A waveguide of width 2 with two bulges

x | 0 | 2 | 3 | 5 | 9 | 15 | 21 | 23
ceiling | 2 | 4 | 1 | 1 | 2 | 1 | 4 | 2
floor | 0 | 0 | 0 | 0 | 0 | 0 | 0 | 0

Two hard walls run straight between these heights, and level beyond them. Bound the eigenvalues λₙ of −∇² below the continuum.

Bounds are rounded outwards (lower ones down, upper ones up), and all levels with the potential V are rounded down. Gaps and percentages come from the printed numbers.

The continuum's edge is π²/4 = 2.467401. A cross-section of width w costs at least V = π²/w², so the lowest level of −f″ + Vf is a lower bound. Trial states f(x) times the local transverse ground state instead see W = V + (π²(a² + ab + b²)/3 + (a − b)²/4)/w², where a and b are the floor's and ceiling's slopes. So every level of −f″ + Wf is an upper bound (Born–Huang).

x | w | a, b | Ww²
0 to 2 | 2 to 4 | 0, 1 | 4π²/3 + 1/4 = 13.41
2 to 3 | 4 to 1 | 0, −3 | 4π² + 9/4 = 41.73
3 to 5 | 1 | 0, 0 | π² = 9.870
5 to 9 | 1 to 2 | 0, 1/4 | 49π²/48 + 1/64 = 10.09
9 to 15 | 2 to 1 | 0, −1/6 | 109π²/108 + 1/144 = 9.968
15 to 21 | 1 to 4 | 0, 1/2 | 13π²/12 + 1/16 = 10.75
21 to 23 | 4 to 2 | 0, −1 | 4π²/3 + 1/4 = 13.41

At the energy edge − κ², the solution that decays on the left starts with f′/f = κ. By Sturm, a level lies lower exactly if f has a node or ends with f′/f < −κ. In unit steps, integrate with each step's least V at κ = 1.3, and with its largest W at κ = 0.97. The integration carries unrounded values.

to x | w there | least V | f′/f | largest W | f′/f
1 | 3 | 1.097 | 0.730 | 3.352 | 1.322
2 | 4 | 0.617 | 0.316 | 1.490 | 0.549
3 | 1 | 0.617 | 0.110 | 41.728 | 6.3
4 | 1 | 9.870 | 3.002 | 9.870 | 2.895
5 | 1 | 9.870 | 3.015 | 9.870 | 2.888
6 | 5/4 | 6.317 | 2.359 | 10.091 | 2.926
7 | 3/2 | 4.386 | 1.909 | 6.458 | 2.228
8 | 7/4 | 3.223 | 1.577 | 4.485 | 1.734
9 | 2 | 2.467 | 1.319 | 3.295 | 1.355
10 | 11/6 | 2.467 | 1.301 | 2.966 | 1.213
11 | 5/3 | 2.936 | 1.460 | 3.588 | 1.422
12 | 3/2 | 3.553 | 1.658 | 4.430 | 1.694
13 | 4/3 | 4.386 | 1.894 | 5.607 | 2.014
14 | 7/6 | 5.552 | 2.181 | 7.323 | 2.404
15 | 1 | 7.251 | 2.542 | 9.968 | 2.904
16 | 3/2 | 4.386 | 1.912 | 10.755 | 3.037
17 | 2 | 2.467 | 1.337 | 4.780 | 1.829
18 | 5/2 | 1.579 | 0.957 | 2.689 | 1.144
19 | 3 | 1.097 | 0.667 | 1.721 | 0.639
20 | 7/2 | 0.806 | 0.419 | 1.195 | 0.154
21 | 4 | 0.617 | 0.173 | 0.878 | −0.570
22 | 3 | 0.617 | 0.002 | 1.490 | −1.436
23 | 2 | 1.097 | 0.291 | 3.352 | −3.596

The first ends above −1.3 with no node, so no level is below 0.7774. The second ends below −0.97, so λ₁ ≤ 1.527. These and finer steps give these levels, where with V only the first is a bound:

step | levels with V | with W
1 | 0.9678, 1.338, 1.692, 2.4233 | 1.521
1/4 | 1.070, 1.573, 1.871 | 1.312, 2.251, 2.4525
1/32 | 1.107, 1.679, 1.933 | 1.265, 2.170, 2.337

Cutting off a lead 1.5 widths down with a Robin wall of coefficient κ leaves a tail that costs at least its threshold minus κ². So λₙ is at least the smaller of that and the cut region's n-th level, which finite elements bound by Lehmann–Goerisch. The same functions, with tails that decay at the rate κ, give upper bounds. Binding is the edge minus the upper bound.

n | κ | lower | upper | binding/edge | gap/binding
1 | 1.121 | 1.20931 | 1.20932 | 51.0% | 0.00079%
2 | 0.6334 | 2.06602 | 2.06606 | 16.3% | 0.010%
3 | 0.6157 | 2.08819 | 2.08821 | 15.4% | 0.0053%

Neumann cuts at x = 0 and 23 leave level 4 at or above 2.774, so exactly three levels lie below the edge. Of the binding energies of the first three, in steps of 1/32, V gives 108%, 196% and 141%, and W gives 96%, 74% and 34%.